Two-sided bounds on the four lowest S levels of charges −1, −3, +6 with masses 10, 1, ∞

Particles 1, 2 and 3 have charges −1, −3, +6 and masses 10, 1, ∞, and move in continuous space. With ħ = 1,
H = p₁²/20 + p₂²/2 − 6/r₁ − 18/r₂ + 3/r₁₂,
where r₁ and r₂ are measured from particle 3.
The S sector has L = 0 and even parity. Its continuum starts at E∞ = −180, the 1s energy of the pair (1, 3). Enclose its lowest levels E₁ ≤ E₂ ≤ E₃ ≤ E₄, relative to the binding energies Bₖ = E∞ − Eₖ.

Bounds and the final ranges are rounded outwards (lower ends down, upper ends up). Gaps, shortfalls and percentages in the text come from the printed numbers, unless stated otherwise.

Dropping the repulsion. Removing the positive term 3/r₁₂ lowers every level and leaves the hydrogenic energies −180/n₁² − 162/n₂², of which those with both particles above 1s lie in the continuum. So E₁ ≥ −342.00 (1s1s), E₂ ≥ −220.50 (1s2s), E₃ ≥ −207.00 (2s1s), E₄ ≥ −198.00 (1s3s) and E₅ ≥ −190.13 (1s4s). Particle 1's orbital is named first. The radial functions begin 1s ∝ exp(−60r₁), 2s ∝ (1 − 30r₁) exp(−30r₁), 1s ∝ exp(−18r₂), 2s ∝ (1 − 9r₂) exp(−9r₂) and 3s ∝ (1 − 12r₂ + 24r₂²) exp(−6r₂).

Bazley's projection. Part of the repulsion can be put back: summed over the lowest j of these states, Cauchy–Schwarz gives 1/r₁₂ ≥ Σ |m⟩(D⁻¹)ₘₙ⟨n| with Dₘₙ = ⟨m|r₁₂|n⟩. For 1s1s, 1s2s, 2s1s and 1s3s,
D ≈ [0.0880, −0.0301, −0.00404, −0.0131; −0.0301, 0.335, −7.26e-4, −0.103; −0.00404, −7.26e-4, 0.132, −3.67e-4; −0.0131, −0.103, −3.67e-4, 0.751],
3D⁻¹ ≈ [35.5, 3.53, 1.11, 1.10; 3.53, 9.70, 0.165, 1.39; 1.11, 0.165, 22.8, 0.0532; 1.10, 1.39, 0.0532, 4.20],
whose diagonal keeps 73%, 75%, 78% and 72% of their mean repulsions 48.9, 12.9, 29.3 and 5.82. Adding such a matrix, unrounded, to the j energies and diagonalizing gives the bounds below, for some of the j tried. States left out keep their energies, and are named in brackets where they set a bound.
j | up to | E₁ ≥ | E₂ ≥ | E₃ ≥ | E₄ ≥ | E₅ ≥
1 | 1s1s | −307.90 | −220.50 (1s2s) | −207.00 (2s1s) | −198.00 (1s3s) | −190.13 (1s4s)
2 | 1s2s | −306.92 | −211.15 | −207.00 (2s1s) | −198.00 (1s3s) | −190.13 (1s4s)
3 | 2s1s | −306.88 | −211.15 | −198.00 (1s3s) | −190.13 (1s4s) | −186.48 (1s5s)
4 | 1s3s | −306.62 | −210.78 | −193.67 | −190.13 (1s4s) | −186.48 (1s5s)
5 | 1s4s | −306.52 | −210.67 | −193.51 | −187.61 | −186.48 (1s5s)
6 | 1s5s | −306.47 | −210.62 | −193.45 | −187.53 | −184.82
16 | 1s14s | −306.37 | −210.55 | −193.38 | −187.46 | −184.75

Temple and Lehmann. Take the bound on E₅ as ρ = −184.75. No level lies between E₄ and ρ, so (H − E₄)(H + 184.75) ≥ 0. Any ψ with ⟨H⟩ < −184.75 and variance σ² then gives E₄ ≥ ⟨H⟩ − σ²/(−184.75 − ⟨H⟩). Temple's bound uses the fourth Rayleigh–Ritz function, and Lehmann's the function that maximizes the right-hand side, among
ψ = P(Ω) exp(−60r₁ − 3.8r₂) + P(Ω − 1) exp(−7.5r₁ − 18r₂) + P(Ω − 2) exp(−60r₁ − 15r₂) + P(Ω − 2) exp(−69r₁ − 69r₂),
where each P(n) is any polynomial of degree n in r₁, r₂, r₁₂ (absent for n < 0). For φ = exp(−60r₁ − 3.8r₂), with θᵢ the angle at particle i,
Hφ/φ ≈ −187.22 − 14.2/r₂ + 3/r₁₂,
[H, r₁₂]φ/φ ≈ −1.1/r₁₂ + 6 cos θ₁ + 3.8 cos θ₂,
so a factor 1 + 2.73r₁₂ cancels φ's pole at r₁₂ = 0. The table gives the Ritz upper bound, that function's variance, the two lower bounds, and the gap from Lehmann to Ritz.
Ω | terms | Ritz | σ² | Temple | Lehmann | gap/B₄ | seconds
1 | 5 | −24.0 | 22400 | – | – | – | 0.01
2 | 16 | −179.3 | 861 | – | – | – | 0.04
3 | 38 | −187.09 | 1.10 | −187.57 | −187.23 | 0.020 | 0.09
4 | 75 | −187.095 | 0.188 | −187.176 | −187.116 | 0.0030 | 0.3
5 | 131 | −187.0952 | 0.0273 | −187.107 | −187.0991 | 5.5e-4 | 0.7
6 | 210 | −187.09525 | 0.00249 | −187.0964 | −187.09575 | 7.0e-5 | 2
Up to Ω = 2 the Ritz value exceeds −184.75, so no lower bound is given. Interval arithmetic certifies −187.09575 ≤ E₄ ≤ −187.09525, and the upper bound gives the scale B₄ ≈ 7.095.

A certificate of 11 terms:
ψ = (1 − 10.7r₂ − 0.768r₁₂ + 27.1r₂² + 2.25r₂r₁₂ − 53.2r₂²r₁₂ + 51.7r₂r₁₂² − 17.2r₁₂³) exp(−60r₁ − 3.8r₂) + (0.00413) exp(−7.5r₁ − 18r₂) + (−3.52r₂ + 3.17r₁₂) exp(−60r₁ − 15r₂)
has ⟨H⟩ ≈ −187.092 and σ² ≈ 0.760. Subtracting 0.760/2.342 gives E₄ ≥ −187.42, which is 0.046 B₄ short of the upper bound. Refitting without each term in turn, with unrounded coefficients, multiplies the shortfall by 15, 16, 1.6, 17, 1.4, 11, 3.5, 2.2, 1.1, 4.4, 6.6.

Lehmann's bound on E₄ at Ω = 4, with other proved values of ρ, each rounded down, and its shortfall from the upper bound −187.09525:
level that ρ bounds, and how | ρ | E₄ ≥ | shortfall/B₄
E₅, Bazley, j = 3 | −186.48 | −187.174 | 0.011
E₅, as above | −184.75 | −187.116 | 0.0029

Level 3. The lower bound on E₄, rounded down, now serves as ρ = −187.1, with
ψ = P(Ω) exp(−60r₁ − 6.5r₂) + P(Ω − 1) exp(−13r₁ − 18r₂) + P(Ω − 2) exp(−69r₁ − 69r₂). Its first term has Hφ/φ ≈ −201.125 − 11.5/r₂ + 3/r₁₂.
Ω | terms | Ritz | σ² | Temple | Lehmann | gap/B₃ | seconds
1 | 5 | −177 | 2090 | – | – | – | 0.02
2 | 15 | −190.19 | 643 | −399 | −210 | 1.6 | 0.03
3 | 34 | −192.47 | 67.9 | −206 | −193.21 | 0.059 | 0.07
4 | 65 | −192.632 | 20.2 | −196.3 | −192.717 | 0.0067 | 0.2
5 | 111 | −192.6443 | 0.462 | −192.728 | −192.6539 | 7.6e-4 | 0.6
6 | 175 | −192.6448 | 0.168 | −192.676 | −192.6464 | 1.3e-4 | 2
7 | 260 | −192.64484 | 0.00854 | −192.6464 | −192.64512 | 2.2e-5 | 4
Up to Ω = 1 the Ritz value exceeds −187.1, so no lower bound is given. So −192.64512 ≤ E₃ ≤ −192.64484, and the upper bound gives the scale B₃ ≈ 12.64.

A certificate of 10 terms:
ψ = (1 − 10.2r₂ − 0.167r₁ + 1.82r₁₂ − 5.72r₁₂² + 35.7r₂³ + 7.32r₂r₁₂²) exp(−60r₁ − 6.5r₂) + (0.0267) exp(−13r₁ − 18r₂) + (0.0247 + 1.25r₁₂) exp(−69r₁ − 69r₂)
has ⟨H⟩ ≈ −192.37 and σ² ≈ 6.76. Subtracting 6.76/5.27 gives E₃ ≥ −193.7, which is 0.083 B₃ short of the upper bound. Refitted without each term in turn, the shortfall grows by factors of 12, 13, 1.1, 4.7, 2.6, 17, 1.6, 1.3, 1.2, 1.4. With so few terms the bound is still weaker than Bazley's −193.38.

Uncertified moments of three trial functions for E₃, where a cusp is the mean logarithmic slope of ψ at contact:
function | Ritz, Ω = 2 | Lehmann, Ω = 2 (mostly level 2) | Ritz, Ω = 7
⟨r₁⟩ | 0.02505 | 0.02550 | 0.02508
⟨r₂⟩ | 0.6467 | 0.4241 | 0.8891
⟨r₁₂⟩ | 0.6476 | 0.4256 | 0.8897
⟨1/r₁₂⟩ | 2.904 | 3.238 | 1.638
cusp in r₁ (Kato's value: −60) | −60.38 | −59.99 | −60.00
cusp in r₂ (Kato's value: −18) | −9.516 | −18.10 | −18.07
cusp in r₁₂ (Kato's value: 2.727) | 0.600 | 2.01 | 2.72

Level 2. The lower bound on E₃, rounded down, now serves as ρ = −192.7, with
ψ = P(Ω) exp(−60r₁ − 9.8r₂) + P(Ω − 1) exp(−20r₁ − 18r₂) + P(Ω − 2) exp(−69r₁ − 69r₂). Its first term has Hφ/φ ≈ −228.02 − 8.2/r₂ + 3/r₁₂.
Ω | terms | Ritz | σ² | Temple | Lehmann | gap/B₂ | seconds
1 | 5 | −204.8 | 597 | −255 | −241 | 1.3 | 0.02
2 | 15 | −208.40 | 140 | −217.4 | −209.20 | 0.028 | 0.03
3 | 34 | −208.589 | 23.6 | −210.1 | −208.685 | 0.0034 | 0.07
4 | 65 | −208.5988 | 1.06 | −208.666 | −208.613 | 5.0e-4 | 0.2
5 | 111 | −208.5990 | 0.194 | −208.612 | −208.6016 | 9.1e-5 | 0.6
6 | 175 | −208.59910 | 0.0233 | −208.6006 | −208.59957 | 1.6e-5 | 2
7 | 260 | −208.599106 | 0.00459 | −208.59940 | −208.59922 | 4.0e-6 | 4
At Ω = 2, by the unrounded values, Lehmann gives up about 0.14 in ⟨H⟩ to cut σ² from 140 to 14.5. So −208.59922 ≤ E₂ ≤ −208.599106, and the upper bound gives the scale B₂ ≈ 28.60.

A certificate of 9 terms:
ψ = (1 − 8.13r₂ − 0.301r₁ + 2.24r₁₂ − 10.4r₁₂² − 106r₂²r₁₂ + 71.3r₂r₁₂²) exp(−60r₁ − 9.8r₂) + (0.0199) exp(−20r₁ − 18r₂) + (0.503r₁₂) exp(−69r₁ − 69r₂)
has ⟨H⟩ ≈ −208.577 and σ² ≈ 3.49. Subtracting 3.49/15.877 gives E₂ ≥ −208.80, which is 0.0070 B₂ short of the upper bound. Refitted without each term in turn, the shortfall grows by factors of 45, 40, 1.2, 15, 5.2, 27, 9.8, 1.3, 1.4.

What mattered for E₂. With the space at Ω = 5 restricted in one way at a time, the unrounded bounds lie this far from the unrounded Ritz value at Ω = 7, in units of B₂:
restriction | terms | Ritz above | Lehmann below
full space | 111 | 7.5e-7 | 8.4e-5
without exp(−20r₁ − 18r₂) | 76 | 5.6e-6 | 2.0e-4
without exp(−69r₁ − 69r₂) | 91 | 4.7e-6 | 5.9e-4
no r₁₂ in P | 46 | 9.7e-4 | 0.056
even powers of r₁₂ in P | 69 | 1.6e-4 | 0.045
P linear in r₁₂ | 77 | 7.9e-6 | 0.0023
P quadratic in r₁₂ | 96 | 8.6e-7 | 1.5e-4
exact cusps for each exponential | 68 | 8.4e-6 | 5.2e-4

Level 1. The lower bound on E₂, rounded down, now serves as ρ = −208.6, with
ψ = P(Ω) exp(−60r₁ − 27r₂) + P(Ω − 1) exp(−71r₁ − 18r₂) + P(Ω − 1) exp(−100r₁ − 100r₂). Its first term has Hφ/φ ≈ −544.5 + 9/r₂ + 3/r₁₂.
Ω | terms | Ritz | σ² | Temple | Lehmann | gap/B₁ | seconds
0 | 1 | −233.68 | 75440 | −3242 | −3242 | 26 | 0.01
1 | 6 | −294.01 | 6870 | −375 | −308 | 0.12 | 0.02
2 | 18 | −296.27 | 312 | −299.9 | −296.60 | 0.0028 | 0.04
3 | 40 | −296.347 | 7.30 | −296.431 | −296.359 | 1.0e-4 | 0.1
4 | 75 | −296.3490 | 0.413 | −296.3538 | −296.3501 | 9.5e-6 | 0.3
5 | 126 | −296.349119 | 0.0341 | −296.34951 | −296.34929 | 1.5e-6 | 0.9
6 | 196 | −296.349121 | 0.0106 | −296.34925 | −296.349160 | 3.4e-7 | 2
7 | 288 | −296.3491222 | 0.00230 | −296.349149 | −296.3491319 | 8.3e-8 | 5
At Ω = 1, by the unrounded values, Lehmann gives up about 3.0 in ⟨H⟩ to cut σ² from 6870 to 1360. So −296.3491319 ≤ E₁ ≤ −296.3491222, and the upper bound gives the scale B₁ ≈ 116.3.

A certificate of 8 terms:
ψ = (1 + 9.01r₂ − 1.71r₁₂ + 39.3r₂² − 16.3r₂r₁₂) exp(−60r₁ − 27r₂) + (−1.72 − 18.7r₁ − 138r₁²) exp(−71r₁ − 18r₂)
has ⟨H⟩ ≈ −296.246 and σ² ≈ 45.7. Subtracting 45.7/87.646 gives E₁ ≥ −296.77, which is 0.0036 B₁ short of the upper bound. Refitted without each term in turn, the shortfall grows by factors of 2.0, 2.1, 14, 1.6, 2.0, 4.1, 4.1, 3.1.

Where the slack in E₁ is. By quadrature, each range of the larger distance holds these shares of the Ritz function's probability and variance:
max(r₁, r₂) | probability at Ω = 5 | σ² at Ω = 1 | σ² at Ω = 5
below 0.008 | < 0.1% | 17.5% | 1.5%
0.008 to 0.03 | 4.7% | 53.0% | 27.2%
0.03 to 0.1 | 55.2% | 16.2% | 65.0%
0.1 to 0.3 | 39.6% | 13.1% | 6.0%
above 0.3 | 0.5% | 0.2% | 0.3%

Bazley's slack. At j = 16, with an eigenvector of about 0.999 1s1s − 0.040 1s2s − 0.012 1s3s − 0.0096 2s1s + …, the bound E₁ ≥ −306.37 falls short of the best upper bound by 0.086 B₁. By the unrounded bounds, adding the single state 2s2s recovers 0.026% of the shortfall, 2p2p 0.23%, 2s3s 0.0026%, 2p3p 0.028%, 3s2s 0.0030% and 3p2p 0.041%. These gains needn't add, and these states together recover 0.42%.

What follows. Far out, particle 2 feels −15/r, so B = 112.5/ν² defines an effective quantum number ν. The last 3 columns show how far each lower bound falls short of the best upper one, divided by that level's scale.
k | Bₖ | ν | no repulsion | Bazley | Lehmann
1 | 116.3491222 to 116.3491319 | 0.983 to 0.984 | 0.39 | 0.086 | 8.3e-8
2 | 28.599106 to 28.599220 | 1.983 to 1.984 | 0.42 | 0.068 | 4.0e-6
3 | 12.64484 to 12.64512 | 2.982 to 2.983 | 1.1 | 0.058 | 2.2e-5
4 | 7.09525 to 7.09575 | 3.981 to 3.982 | 1.5 | 0.051 | 7.0e-5